Bounds from the relative motion of a pair: 4 electrons (3 up, 1 down) in a 2D trap at coupling 3/2

In the 2D continuum and in oscillator units, 4 electrons (3 up, 1 down) have H = Σ (pᵢ² + rᵢ²)/2 + Σ 3/(2rᵢⱼ), with six pairs. Bound the lowest energy E.

Final and intermediate bounds are rounded outwards (lower ones down, upper ones up), with their coefficients rounded in the safe direction. Gaps come from the printed bounds.

1. Hall and Post's identity. Σ pᵢ² = ((Σ pᵢ)² + Σ (pᵢ − pⱼ)²)/4, and the same holds for positions. So H is the centre of mass, at 1, plus 1/2 of a sum over pairs of h = −∇² + r²/4 + 3/r. Total spin at least 1 makes at least 3·4·2/8 + 1 = 4 of the 6 pairs triplets on average, and those are odd in r. Odd levels lie higher, so that least number is the worst case.

2. The pair. If φu > 0 and Q = r(h − ε)(φu)/φ ≥ 0, then h ≥ ε at that angular momentum, by Barta's inequality. The polynomial u is the series solution of Q = 0, cut off and rounded down.
Even pairs are lowest at ℓ = 0.
ε = 3.07, φ = exp(−0.165r²): Q = −ru″ − (1 − 0.66r²)u′ + (3 − 2.41r + 0.1411r³)u.
Then u = 1 + 3r gives Q ≥ 6.59r − 5.25r² + 0.141r³ + 0.423r⁴ ≥ r(r − 1.926)²(1.7703 + 0.423r), term by term.
ε = 3.293, φ = exp(−0.24r²): Q = −ru″ − (1 − 0.96r²)u′ + (3 − 2.333r + 0.0196r³)u.
Then u = 1 + 3r + 1.66r² gives Q ≥ 0.027r + 0.861r² − 0.6660r³ + 0.0588r⁴ + 0.03253r⁵ ≥ r²(r − 2.1)²(0.195 + 0.03253r), term by term.
Odd pairs are lowest at ℓ = 1.
ε = 3.58, φ = r·exp(−0.225r²): Q = −ru″ − (3 − 0.9r²)u′ + (3 − 1.78r + 0.0475r³)u.
Then u = 1 + r gives Q ≥ 1.22r − 0.88r² + 0.0475r³ + 0.0475r⁴ ≥ r(r − 2.18)²(0.2546 + 0.0475r), term by term.
The first polynomials give E ≥ 1 + 3.07 + 2·3.58 = 11.23, and the last E ≥ 1 + 3.293 + 2·3.58 = 11.453.

3. A trial state. Fill the unit oscillator's orbitals, labelled by right and left circular quanta: (0,0) (1,0) (0,1) for spin up; (0,0) for spin down. The pair distribution follows from the form factors ⟨a|e^(ik·r)|b⟩, quoted without e^(−x/2), where x = k²/2. Each mode contributes the Laguerre polynomial Lₙ(y) on the diagonal, and the squared modulus (m!/n!)y^(n−m)[Lₘ^(n−m)(y)]² between m < n quanta, with y = x/2. The squared form factors between different orbitals are x/2 for (0,0)(1,0), (0,0)(0,1); x²/4 for (1,0)(0,1).
The diagonal form factors sum to 4 − x, whose square is 16 − 8x + x².
Exchange removes the sum of all squared moduli, 3 + x² (spin up) and 1 (spin down).
Halving the rest, Σ⟨e^(ik·rᵢⱼ)⟩ = (6 − 4x)e^(−x). By Fourier transformation, xʲe^(−x) adds to ⟨rˢ⟩ the Gaussian's value times (−s/2)(1 − s/2)…(j − 1 − s/2).
In Σ⟨1/rᵢⱼ⟩ the powers of x count as 1, 1/2 times √(π/2), which gives (6 − 2)·√(π/2) ≤ 5.0133.
No particle can lose a quantum, so the centre of mass is in its ground state, and the relative motion has the oscillator energy 2 + 3 = 5, half of it kinetic.

4. The upper bound. Stretching only the relative coordinates by t gives ⟨H⟩ ≤ 1 + 5/(2t²) + 5t²/2 + 7.5200/t. At t = 1.31, E ≤ 12.488.

Result: 11.453 ≤ E ≤ 12.488. Relative to the trial energy's rise above the free level, 12.488 − 6 = 6.488, the gaps are 19.4% (first polynomial) and 16.0% (last polynomial). The pair's numerical solution, which guided each ε, would raise 11.453 to 11.612 (uncertified).

Second case. 4 electrons (3 up, 1 down) have H = Σ (pᵢ² + rᵢ²)/2 + Σ 5/(2rᵢⱼ), with six pairs.

1. Hall and Post's identity. Σ pᵢ² = ((Σ pᵢ)² + Σ (pᵢ − pⱼ)²)/4, and the same holds for positions. So H is the centre of mass, at 1, plus 1/2 of a sum over pairs of h = −∇² + r²/4 + 5/r. Total spin at least 1 makes at least 3·4·2/8 + 1 = 4 of the 6 pairs triplets on average, and those are odd in r.

2. The pair.
Even pairs are lowest at ℓ = 0.
ε = 3.9, φ = exp(−0.115r²): Q = −ru″ − (1 − 0.46r²)u′ + (5 − 3.44r + 0.1971r³)u.
Then u = 1 + 5r gives Q ≥ 21.5r − 14.9r² + 0.197r³ + 0.985r⁴ ≥ r(r − 2.180)²(4.4916 + 0.985r), term by term.
ε = 4.21, φ = exp(−0.205r²): Q = −ru″ − (1 − 0.82r²)u′ + (5 − 3.39r + 0.0819r³)u.
Then u = 1 + 5r + 5.4r² gives Q ≥ 0.01r + 14.1r² − 9.37r³ + 0.409r⁴ + 0.442r⁵ ≥ r²(r − 2.37)²(2.504 + 0.442r), term by term.
ε = 4.322, φ = exp(−0.245r²): Q = −ru″ − (1 − 0.98r²)u′ + (5 − 3.342r + 0.0099r³)u.
Then u = 1 + 5r + 5.41r² + 1.69r³ gives Q ≥ 0.018r + 0.03r² + 0.9832r³ − 0.6299r⁴ + 0.05355r⁵ + 0.01673r⁶ ≥ r³(r − 2.633)²(0.14165 + 0.01673r), term by term.
Odd pairs are lowest at ℓ = 1.
ε = 4.40, φ = r·exp(−0.2r²): Q = −ru″ − (3 − 0.8r²)u′ + (5 − 2.8r + 0.09r³)u.
Then u = 1 + 1.6r gives Q ≥ 0.2 + 5.2r − 3.2r² + 0.09r³ + 0.144r⁴ ≥ r(r − 2.522)²(0.81633 + 0.144r), term by term.
ε = 4.544, φ = r·exp(−0.24r²): Q = −ru″ − (3 − 0.96r²)u′ + (5 − 2.624r + 0.0196r³)u.
Then u = 1 + 1.666r + 0.7132r² gives Q ≥ 0.002 + 0.0004r + 0.79377r² − 0.48250r³ + 0.032653r⁴ + 0.013978r⁵ ≥ r²(r − 2.702)²(0.10819 + 0.013978r), term by term.
The first polynomials give E ≥ 1 + 3.9 + 2·4.40 = 13.7, and the last E ≥ 1 + 4.322 + 2·4.544 = 14.41.

3. A trial state. As in the last case.

4. The upper bound. Stretching only the relative coordinates by t gives ⟨H⟩ ≤ 1 + 5/(2t²) + 5t²/2 + 12.534/t. At t = 1.47, E ≤ 16.086.

Result: 14.41 ≤ E ≤ 16.086. Relative to the trial energy's rise above the free level, 16.086 − 6 = 10.086, the gaps are 23.7% (first polynomial) and 16.6% (last polynomial). The pair's numerical solution would raise 14.41 to 14.464 (uncertified).

Third case. 4 electrons (3 up, 1 down) have H = Σ (pᵢ² + rᵢ²)/2 + Σ 7/(2rᵢⱼ), with six pairs.

1. Hall and Post's identity. Σ pᵢ² = ((Σ pᵢ)² + Σ (pᵢ − pⱼ)²)/4, and the same holds for positions. So H is the centre of mass, at 1, plus 1/2 of a sum over pairs of h = −∇² + r²/4 + 7/r. Total spin at least 1 makes at least 3·4·2/8 + 1 = 4 of the 6 pairs triplets on average, and those are odd in r.

2. The pair.
Even pairs are lowest at ℓ = 0.
ε = 4.8, φ = exp(−0.14r²): Q = −ru″ − (1 − 0.56r²)u′ + (7 − 4.24r + 0.1716r³)u.
Then u = 1 + 7r gives Q ≥ 44.76r − 25.76r² + 0.1716r³ + 1.201r⁴ ≥ r(r − 2.627)²(6.4816 + 1.201r), term by term.
ε = 4.99, φ = exp(−0.18r²): Q = −ru″ − (1 − 0.72r²)u′ + (7 − 4.27r + 0.1204r³)u.
Then u = 1 + 7r + 11r² gives Q ≥ 0.73r + 52.1r² − 31.1r³ + 0.842r⁴ + 1.32r⁵ ≥ r²(r − 2.6)²(7.70 + 1.32r), term by term.
ε = 5.14, φ = exp(−0.225r²): Q = −ru″ − (1 − 0.9r²)u′ + (7 − 4.24r + 0.0475r³)u.
Then u = 1 + 7r + 11r² + 5.9r³ gives Q ≥ 0.76r + 0.52r² + 14.5r³ − 8.76r⁴ + 0.522r⁵ + 0.280r⁶ ≥ r³(r − 2.67)²(2.017 + 0.280r), term by term.
Odd pairs are lowest at ℓ = 1.
ε = 5.11, φ = r·exp(−0.16r²): Q = −ru″ − (3 − 0.64r²)u′ + (7 − 3.83r + 0.1476r³)u.
Then u = 1 + 2.3r gives Q ≥ 0.1 + 12.2r − 7.34r² + 0.147r³ + 0.339r⁴ ≥ r(r − 2.55)²(1.875 + 0.339r), term by term.
ε = 5.32, φ = r·exp(−0.22r²): Q = −ru″ − (3 − 0.88r²)u′ + (7 − 3.56r + 0.0564r³)u.
Then u = 1 + 2.33r + 1.59r² gives Q ≥ 0.01 + 0.03r + 4.885r² − 2.806r³ + 0.1314r⁴ + 0.08967r⁵ ≥ r²(r − 2.78)²(0.6299 + 0.08967r), term by term.
ε = 5.389, φ = r·exp(−0.245r²): Q = −ru″ − (3 − 0.98r²)u′ + (7 − 3.429r + 0.0099r³)u.
Then u = 1 + 2.333r + 1.612r² + 0.3713r³ gives Q ≥ 0.001 + 0.006r + 0.000983r² + 0.24097r³ − 0.15847r⁴ + 0.015958r⁵ + 0.0036758r⁶ ≥ r³(r − 2.611)²(0.035153 + 0.0036758r), term by term.
The first polynomials give E ≥ 1 + 4.8 + 2·5.11 = 16.02, and the last E ≥ 1 + 5.14 + 2·5.389 = 16.918.

3. A trial state. As in the last case.

4. The upper bound. Stretching only the relative coordinates by t gives ⟨H⟩ ≤ 1 + 5/(2t²) + 5t²/2 + 17.547/t. At t = 1.6, E ≤ 19.344.

Result: 16.918 ≤ E ≤ 19.344. Relative to the trial energy's rise above the free level, 19.344 − 6 = 13.344, the gaps are 24.9% (first polynomial) and 18.2% (last polynomial). The pair's numerical solution would raise 16.918 to 17.004 (uncertified).